Two qubits with YY coupling, and one mode with transverse coupling

With Pauli matrices X, Y, Z and an untruncated oscillator a, in units of a's quantum,
H = 1.5(Z₁ + Z₂) + 0.5Y₁Y₂ + a†a + (0.8X₁ + 0.4X₂)(a + a†).
Bound the ground energy E from below, by sums of squares and by constraints on the ground state's moments.

Bounds are rounded outwards (lower ones down, upper ones up). Gaps and percentages come from the printed numbers, unless stated otherwise.

H is real and commutes with Z₁Z₂(−1)^(a†a). A Ritz state with up to 10 quanta gives E ≤ −3.30356857, which is S ≈ 0.262 below the uncoupled level at −3.0414. Dropping the square A†A with A = 0.8X₁ + 0.4X₂ + a leaves −0.8 + 1.5(Z₁ + Z₂) − 0.64X₁X₂ + 0.5Y₁Y₂, so E ≥ −4.0093, a gap of 2.7 S.

Any other squares A†A may be dropped too, if what remains acts on the qubits alone. Letting A combine a, a† and qubit operators of the same symmetry gives −3.3334, closing 96% of that gap. Further terms in A, the best pair first, with the runners-up in brackets:
Z₁a and Z₁a†: −3.3081, 99% closed (in their place, the pair with Z₁Z₂a would reach about −3.3086 and that with X₁X₂a −3.3103).
X₁X₂a and X₁X₂a†: −3.3051, 99.8% closed (in their place, the pair with iY₁X₂a would reach about −3.3051 and that with Z₂a −3.3077).

Pruned and rounded, such a certificate is H = R + Σ Qᵢⱼvᵢ†vⱼ, with Q positive semidefinite and given by its lower triangle:
v = (X₁, iY₁, X₂, iY₂, X₁Z₂, iY₁Z₂, a, a†, Z₁a, Z₁a†),
Q = [0.754; −0.814, 0.907; 0.201, −0.117, 0.694; −0.323, 0.264, −0.7, 0.747; 0.084, −0.08, 0.153, −0.174, 0.048; 0.048, −0.051, 0.013, −0.019, 0.004, 0.005; −0.028, 0.138, 0.274, −0.171, −0.016, 0.005, 0.583; 0.18, −0.196, 0.126, −0.171, 0.051, 0.01, −0.068, 0.075; −0.453, 0.507, 0.019, 0.052, −0.017, −0.029, 0.042, −0.084, 0.309; −0.119, 0.141, −0.019, 0.052, −0.022, −0.006, 0.084, −0.042, 0.068, 0.033].
Expanding reproduces H's terms with oscillators, for example:
X₁a: −0.028 + 0.18 + 0.507 + 0.141 = 0.8
X₂a: 0.274 + 0.126 = 0.4
a†a: 0.583 + 0.075 + 0.309 + 0.033 = 1
iY₁a: 0.453 − 0.119 − 0.138 − 0.196 = 0
iY₂a: 0.171 − 0.171 = 0
X₁Z₂a: −0.016 + 0.051 − 0.029 − 0.006 = 0
iY₁Z₂a: 0.017 − 0.022 − 0.005 + 0.01 = 0
Z₁X₂a: 0.019 − 0.019 = 0
iZ₁Y₂a: −0.052 + 0.052 = 0
a²: −0.068 + 0.068 = 0
What remains is R = −3.263 − 0.036Z₁ + 0.034Z₂ − 0.054(X₁X₂ + Y₁Y₂) − 0.064Z₁Z₂, whose lowest eigenvalue gives E ≥ −3.329. This short version closes 96% of the first gap.

Allowing every A that is linear in the oscillator is the same as minimizing ⟨H⟩ over moments of degree 2 with all ⟨A†A⟩ ≥ 0, and gives −3.303597. An eigenstate also has ⟨[H, O]⟩ = 0, which that optimum violates. Of the most violated cases, these four gain most, with shares from unrounded bounds:
[H, X₁X₂a²] = −0.8X₁a − 1.6X₂a − 2X₁X₂a² + 3i(X₁Y₂a² + Y₁X₂a²) has the mean −0.0019. Imposed alone, it closes under 1% of what is left.
[H, X₁a] = −0.8 − 0.4X₁X₂ − X₁a + 3iY₁a − iZ₁Y₂a has the mean 3.7e-4. Imposed alone, it closes under 1% of what is left.
[H, X₂a] = −0.4 − 0.8X₁X₂ − X₂a + 3iY₂a − iY₁Z₂a has the mean −3.8e-4. Imposed alone, it closes under 1% of what is left.
[H, iZ₁Y₂a] = 0.8Y₁Y₂ − 0.4Z₁Z₂ − X₁a + 3Z₁X₂a − iZ₁Y₂a + 1.6(Y₁Y₂a² + Y₁Y₂a†a) − 0.8(Z₁Z₂a² + Z₁Z₂a†a) has the mean 4.0e-4. Imposed alone, it closes under 1% of what is left.
A ground state has ⟨O†[H, O]⟩ ≥ 0 as well, since O cannot lower its energy. One case limits the fourth moment:
O = a²: ⟨1.6X₁a†²a + 0.8X₂a†²a + 2a†²a²⟩ ≤ 0.

In the table O runs over the products whose commutator fits the degree, and ⟨Oᵢ†[H, Oⱼ]⟩ is a positive matrix.
constraints | moments | lower bound | gap/S | time
degree 2: squares | 27 | −3.303597 | 1.1e-4 | 10 ms
and [H, O] | 27 | −3.3035726 | 1.5e-5 | 20 ms
and O†[H, O] | 27 | −3.3035723 | 1.4e-5 | 40 ms
degree 4: squares alone | 65 | −3.303597 | 1.1e-4 | 20 ms
and O†[H, O] for O = a² | 65 | −3.303592 | 8.9e-5 | 30 ms
and [H, O] | 65 | −3.3035707 | 8.1e-6 | 30 ms
and O†[H, O] | 65 | −3.30356859* | 7.6e-8 | 90 ms
*Proved, but the solver was too inaccurate to tell whether these constraints give more.
Squares of degree 4 alone gain nothing, as their quartic terms cannot cancel. The solver's residuals are bounded with the ground state's ‖aᵏψ‖ ≤ 1.2ᵏ, which follows from taking those powers for O. Maximizing ⟨H⟩ under the last row's constraints gives E ≤ −3.3035685 with no trial state.

With ⟨H⟩ held below the Ritz bound, the sixth row encloses these moments of the equal mixture of ground states:
moment | first row's optimum (uncertified) | proved
⟨Z₁⟩ | −0.860 | [−0.8598, −0.8597]
⟨Z₂⟩ | −0.940 | [−0.9400, −0.9399]
⟨Y₁Y₂⟩ | −0.158 | [−0.1576, −0.1575]
⟨X₁a⟩ | −0.332 | [−0.3316, −0.3315]
⟨X₂a⟩ | −0.213 | [−0.2126, −0.2125]
⟨a²⟩ | 0.351 | [0.3502, 0.3503]
⟨a†a⟩ | 0.176 | [0.1751, 0.1753]